Temple's bound with a proved gap for a 12-site piece of the triangular lattice in the Hubbard model

The sites, with one orbital each, lie on a triangular grid:

   1   2   3
 4       5   6   7
   8   9      10
    11  12

The 17 nearest-neighbour bonds are 1–2–3, 5–6–7, 8–9, 11–12, 1–4, 2–5, 3–5, 3–6, 4–8, 5–9, 6–10, 7–10, 8–11, 9–11 and 9–12. The Hamiltonian is H = −t Σ hᵢⱼ + U Σ nᵢ↑nᵢ↓, where hᵢⱼ = Σσ (c†ᵢσ cⱼσ + h.c.) hops along a bond. Here t = −1 and U = 0.75, so energies are in units of |t|.

With six electrons and total spin 0, this finite lattice model has 15,730 multiplets, with energies E₀ ≤ E₁ ≤ …. We bound E₀ from both sides, using only products of the Hamiltonian with vectors.

Bounds are rounded outwards: lower ones (including Temple's ρ) down, and upper ones (the mean energies) up. Differences and percentages come from the printed numbers.

Temple's inequality says that a state with mean energy m and variance σ² gives E₀ ≥ m − σ²/(ρ − m), provided that m < ρ ≤ E₁. It follows from ⟨(H − E₀)(H − ρ)⟩ ≥ 0. A Ritz value for E₁ is an upper bound, so it can't serve as ρ. But the repulsion is positive, so no level Eⱼ falls as U grows, and at U = 0 all are known. The one-electron levels are −2.2601, −1.7277, −1.5372, −1.1817, −1, −0.5725, −0.5052, 0.2064, 1.2442, 1.6823, 2.5305 and 3.1210. Listing their occupations from the lowest up, the free singlets begin:

level | occupations | energy
E₀ | 222 | −11.0500
E₁ | 2211 | −10.6945
E₂ | 22101 | −10.5128
E₃ | 2121 | −10.5040
E₄ | 2202 | −10.3390
E₅ | 21201 | −10.3223
E₆ | 22011 | −10.1573

The free E₁ gives ρ = −10.695, but at U = 0.75 the best trial state has m = −10.437485, which is above it. So start from E₆ ≥ −10.158 and raise U in steps, with the start and the steps planned from the numerical low spectrum up to the final U. Eⱼ ≥ x means that at most j levels lie below x, so finding i of them in a window under x leaves at most j − i below the window, there and at all larger U. Residuals verify each value to 10⁻⁴ (0.2 s in all, without the planning).

U | known | eigenvalues found below that | conclusion
0.2 | E₆ ≥ −10.158 | −10.1650, −10.1857 | E₄ ≥ −10.186
0.3 | E₄ ≥ −10.186 | −10.2262 | E₃ ≥ −10.227
0.45 | E₃ ≥ −10.227 | −10.2477, −10.3145 | E₁ ≥ −10.315

So ρ = −10.315 is valid at U = 0.75, whereas such a chain from E₂ or E₄ is estimated to end near −10.52 or −10.44. The trial states are Lanczos vectors grown from the free ground singlet, which has Σ⟨nᵢ↑nᵢ↓⟩ = 0.0476 + 0.0726 + 0.1021 + 0.0664 + 0.1576 + 0.1125 + 2×0.0016 + 0.1154 + 0.1719 + 0.0522 + 0.0196 = 0.9211, and so m ≈ −11.0500 + 0.75×0.9211. The tridiagonal matrix begins with −10.36, −4.84, −4.10, −2.45, 1.15 on its diagonal and 0.56, 2.70, 3.11, 4.57 beside it. Lehmann's bound is Temple's for the vector of the same Krylov space that makes it highest. Widths are shares of the 0.0785 that m gains in all.

Lanczos steps | m ≥ E₀ | σ² | ρ − m | Temple | width | Lehmann | width
0 | −10.359 | 0.308 | 0.044 | −17.4 | 8969% | −17.4 | 8969%
1 | −10.414 | 0.0713 | 0.099 | −11.14 | 925% | −11.01 | 759%
2 | −10.4285 | 0.0268 | 0.1135 | −10.67 | 308% | −10.60 | 218%
3 | −10.433 | 0.0152 | 0.118 | −10.57 | 175% | −10.504 | 90%
4 | −10.434 | 0.00649 | 0.119 | −10.489 | 70% | −10.465 | 39%
6 | −10.4364 | 0.00299 | 0.1214 | −10.462 | 33% | −10.4462 | 12%
8 | −10.43706 | 0.00117 | 0.12206 | −10.4467 | 12% | −10.4407 | 4.6%
10 | −10.43729 | 0.000434 | 0.12229 | −10.4409 | 4.6% | −10.4387 | 1.8%
12 | −10.43739 | 0.000234 | 0.12239 | −10.4394 | 2.6% | −10.43795 | 0.71%
15 | −10.43746 | 0.000064 | 0.12246 | −10.43799 | 0.68% | −10.43763 | 0.22%
20 | −10.437485 | 0.0000108 | 0.122485 | −10.437574 | 0.11% | −10.437510 | 0.032%

Taking E₀ ≈ −10.437485, after two steps the upper bound is off by 0.0090 and Temple's by 0.23. The inequality allows the admixed states to sit at ρ, 0.122 above E₀, while their typical excitation energy σ²/(m − E₀) is 0.0268/0.0090 ≈ 3.0. The numerical E₁ ≈ −10.095 in place of ρ would narrow Temple's last bracket by a factor of 2.80. Temple's last bound is −10.437574, and Lehmann's best gives −10.437510 ≤ E₀ ≤ −10.437485. This singlet is nondegenerate, with the next at least 0.122485 higher.